14 s and d bosons between the U(5), O(6) and SU(3) limits: the lowest L = 8 level

In the interacting boson model of a nucleus, 14 bosons occupy one s and five d states. With n_d the number of d bosons, d̃_m = (−1)^m d_(−m) and T_k = [d† × d̃] coupled to rank k,
H = −Q·Q + n_d², Q = d†s + s†d̃ − 0.6 (√7/2) T₂,
in units of the quadrupole strength. Bound E, the lowest energy with angular momentum L = 8.

After allowing for any numerical error, bounds are rounded outwards (lower ones down, upper ones up), and gaps come from the printed numbers. In the pair matrices, diagonal elements are rounded down, and the others away from zero.

Q = 0.4 Q′ + 0.6 Q″ mixes generators of O(6) and SU(3), so Q·Q = 0.4 Q′·Q′ + 0.6 Q″·Q″ − 0.42 T₂·T₂. In the labels σ of O(6) and τ of O(5), Q′·Q′ = σ(σ + 4) − τ(τ + 3), while Q″·Q″ = C/2 − 3L(L + 1)/8 with the SU(3) Casimir C = λ² + μ² + λμ + 3λ + 3μ, and T₂·T₂ = [4n_d(n_d + 5) − 4τ(τ + 3) + L(L + 1)]/14. So at L = 8, H = f − 0.4 σ(σ + 4) − 0.3 C, with f = 0.6 n_d + 1.12 n_d² + 0.28 τ(τ + 3) + 18.36, and E is at least the sum of the parts' minima. This L allows τ = 4, 5, 6, 7, 8, … with n_d = τ, τ + 2, …, and f is least at n_d = 4, τ = 4. With σ ≤ 14 and C ≤ 28·31 (at λ = 28, μ = 0), E ≥ 46.52 − 100.8 − 260.4 ≥ −314.68. The first two parts both conserve τ, and together are tridiagonal in n_d, since σ(σ + 4) = 14·18 − P†P with P = d̃·d̃ − s². At τ = 4 the diagonal is (−18.28, 2.12, 37.88, 89, 155.48, 237.32) and the off-diagonal −0.4·(√2340, √3360, √3060, √1824, √420), with no eigenvalue below −32.44. Next, τ = 5 has none below −21.97, τ = 6 none below −8.71 and τ = 7 none below 7.53, nor do the remaining τ. So E ≥ −32.44 − 260.4 ≥ −292.84.

H is also a sum over 91 pairs, once one-body terms are shared among 13 partners. On the pair states (s², d²) of spin 0, (sd, d²) of spin 2 and d² of spin 4, the pair Hamiltonian, rounded so that its lowest eigenvalues can only fall, is [−0.7693, −4.4722; −4.4722, 0.643], [−2.4331, 2.245; 2.245, 2.173] and 1.543, with lowest eigenvalues ≥ −4.5908, −3.3463 and 1.543. So E ≥ 91·(−4.5908) ≥ −417.77. Fixing ⟨L·L⟩ = 72 gives −260.92. That optimum is no state, since its unrounded moments give Var(n_d) ≈ −30.

Squares of one-body operators can't be negative, so they can be subtracted from H first, as can any multiple of L·L − 72, which vanishes in this sector. The best choice, rounded, is 0.37 (n_d − 7.2)² + 0.505 (L·L − 72). The pair matrices become [−0.5805, −4.4722; −4.4722, 6.4484], [−2.096, 2.245; 2.245, 4.9484] and −2.7516, with lowest eigenvalues ≥ −2.754, −2.7507 and −2.7516. So E ≥ 91·(−2.754) ≥ −250.62. Unrounded, the bound is −250.40. Reoptimized, it falls to −258.11 without the squares in n_d, while any other one kind can be left out to these digits.

The lowest L = 8 states of the three symmetry limits, and diagonalization (351 states), give upper bounds. The relaxations' moments are uncertified.
source | bound on E | ⟨n_d⟩ | ⟨n_d²⟩ | ⟨Q·Q⟩
U(5) vibrator | ≤ −122.67 | 4.00 | 16.00 | 138.68
O(6) γ-soft rotor | ≤ −185.85 | 7.00 | 52.00 | 237.86
SU(3) rotor | ≤ −214.47 | 9.43 | 91.85 | 306.33
diagonalization | ≤ −246.79 | 7.23 | 54.99 | 301.79
with squares (30 ms) | ≥ −250.40 | 7.22 | 52.08 | 302.48
pairs and L·L (20 ms) | ≥ −260.92 | 8.01 | 34.31 | 295.22
So −250.40 ≤ E ≤ −246.79, with the lower bound from the unrounded squares, which aren't printed. Relative to the quadrupole energy 301.79, the gaps are 22% for the separate Casimirs, 15% for the tridiagonal bound, 4.7% for pairs with ⟨L·L⟩ fixed and 1.2% with squares.

Two lower bounds and the upper bound, for even L up to 8:
L | tridiagonal | with squares | E ≤
0 | −331.78 | −286.55 | −282.57
2 | −327.64 | −283.56 | −279.60
4 | −319.97 | −276.56 | −272.66
6 | −308.49 | −265.52 | −261.73
8 | −292.84 | −250.40 | −246.79
E(2) − E(0) lies between −0.99 and 6.95, so these bounds don't order the two.